The dipole moment μ_z of formaldehyde oxide from density matrices under an energy cap

Formaldehyde oxide, H₂COO, has a symmetric H₂C–O unit in the yz plane, with z pointing from C to O, and O′ turned about z by τ from the +y side. It has C–H = 1.09 Å, C–O = 1.26 Å, O–O′ = 1.32 Å, ∠HCO = 117°, ∠COO′ = 120° and τ = 0°. Ĥ is the Coulomb Hamiltonian of 8 electrons (16 more are frozen) in 8 orbitals: 1a″² 9a′² 10a′² 2a″² of Hartree–Fock (RHF) in cc-pVDZ, and the lowest 4 of the 5 virtual combinations closest to the STO-3G space. Its rounded integrals define a finite-basis problem, not the continuum one. Energies are in mEh, with totals counted from E(RHF) = −188.565 Eh. The Fock levels are 1a″ −670 (65% on O), 9a′ −577 (37% on O), 10a′ −408 (89% on O′), 2a″ −375 (76% on O′), 3a″ 139 (62% on C), 11a′ 467 (50% on O′), 12a′ 499 (55% on H) and 13a′ 659 (51% on C). Percentages are uncertified weights of orbitals on sets of like atoms and, below, of vectors in excitations i → a of the RHF determinant (only the largest are listed).

ψ is the lowest of 900 ¹A′ states (in Cs), and A is the dipole moment μ_z, Σqz over all charges q, about the centre of nuclear charge (in D). Operators are projected on these states. Enclose ⟨A⟩ in ψ by semidefinite programs over the 583 elements of the one- and two-electron density matrices, given the electron number N, the spin S and an upper bound U on the energy. Bounds are rounded outwards. Widths are taken from the printed bounds; other table entries, intermediate steps and diagnostics use unrounded values.

The one-electron matrix of A has the rounded eigenvalues −4.3, −4.01, −2.35, −1.07, 1.23, 4.84, 5.56, 7.1, and the frozen electrons add 6.73. Filling the unrounded ones from either end with 4 pairs gives A₋ = −16.8 ≤ A ≤ A₊ = 44.2. Shell by shell, RHF gives 6.725 (frozen electrons) − 2×0.720 (1a″) + 2×1.031 (9a′) − 2×3.790 (10a′) − 2×2.344 (2a″) ≈ −4.92. Every state has ⟨O†O⟩ ≥ 0 for O ~ aa (D), a†a† (Q) and a†a (G), and ⟨O†O + OO†⟩ ≥ 0 for aaa (T1) and a†aa (T2). For O ~ a†a that keep its spin and spatial symmetry, the eigenstate ψ also obeys 13 Brillouin equations ⟨[Ĥ, O]⟩ = 0 (B) and, being the lowest, stability, ⟨[O†, [Ĥ, O]]⟩ ≥ 0 (St). So ⟨A⟩ lies between the extremes of A over all density matrices that pass these tests and have ⟨Ĥ⟩ ≤ U; no gap is needed. With U = −54.19, from full CI, verified dual solutions give these intervals, whose widths are in units of 0.840, the distance from RHF's −4.921 to the uncertified true −4.081:
conditions | largest block | seconds | energy ≥ | ⟨A⟩ | width
D and occupations ≤ 2 | 21 | 0.40 | −3116 | [−16.7, 19.7] | 43
DQ | 21 | 0.49 | −246 | [−7.1, 12.7] | 24
DQG | 34 | 0.98 | −59.3 | [−5.0, −2.9] | 2.5
DQG + B | 34 | 1.1 | −59.3 | [−4.40, −3.50] | 1.1
DQG + T1 + T2 | 260 | 39 | −54.42 | [−4.29, −3.86] | 0.51
DQG + T1 + T2 + B | 260 | 43 | −54.42 | [−4.16, −3.98] | 0.21

B removes 57% of the DQG width. It cannot raise the energy bound, since the relaxed set is closed under orbital rotations. T1 and T2 take the distance from that bound to U from 5.11 to 0.23, for which a square-root law predicts a width of 2.1×√(0.23/5.11) ≈ 0.45; it is 0.43. Keeping occupations between 0 and 2, DQG + B gives [−4.6, −3.2] without D, [−4.6, −2.4] without Q and [−5.0, 12.6] without G.

On states of this N and S, with the squares O†O sorted by O's spin, the DQG certificates read, with rounded multipliers, A + 5.0 ⪰ 0.0986(U − Ĥ) + squares, whose mean in ψ includes 62% from singlet G, 12% from triplet G and 9.6% from singlet D; and −2.9 − A ⪰ 0.101(U − Ĥ) + squares, whose mean in ψ includes 64% from singlet G, 13% from triplet G and 8.9% from singlet D. DQG's extreme one-electron density matrices (uncertified) differ most in:
element | of A | at the minimum | in ψ | at the maximum
2a″–3a″ | 2.83 | 0.009 | 0.113 | 0.230
3a″ | 2.54 | 0.092 | 0.121 | 0.170
2a″ | −2.34 | 1.945 | 1.920 | 1.870
9a′–13a′ | 0.94 | −0.012 | 0.010 | 0.038
The minimum has |⟨[Ĥ, O]⟩| = 110 for the rotation of 2a″ into 3a″, and a violated doublet T2 condition, led by a†(3a″) a(3a″) a(2a″). The maximum has |⟨[Ĥ, O]⟩| = 120 for the rotation of 2a″ into 3a″, and a violated doublet T2 condition, led by a†(3a″) a(3a″) a(2a″).

Looser caps give these intervals, beside the extremes over genuine states under the same cap:
cap U | all ¹A′ states (uncertified) | DQG | DQG + B | DQG + B + St
none | – | [−16.8, 44.2] | [−12.8, 43.9] | [−7.7, 23.1]
0 (RHF) | [−7.3, −0.8] | [−7.4, −0.4] | [−5.3, −2.0] | [−5.2, −2.0]
−52.0 (CISD) | [−4.7, −3.4] | [−5.2, −2.7] | [−4.5, −3.3] | [−4.5, −3.3]
−54.19 (full CI) | [−4.118, −4.045] | [−5.0, −2.9] | [−4.40, −3.50] | [−4.40, −3.50]

Under the RHF cap, DQG + B gives a narrower interval than perfect knowledge of which density matrices belong to states would. With no cap, B and St leave 50% of DQG's interval, and B alone 93%. The RHF value, −4.921, is first excluded by DQG + B, and DQG + T1 + T2 + B proves that correlation in this space raises ⟨A⟩ by 0.76 to 0.95 D. ⟨A⟩ is negative, as DQG is the first to prove.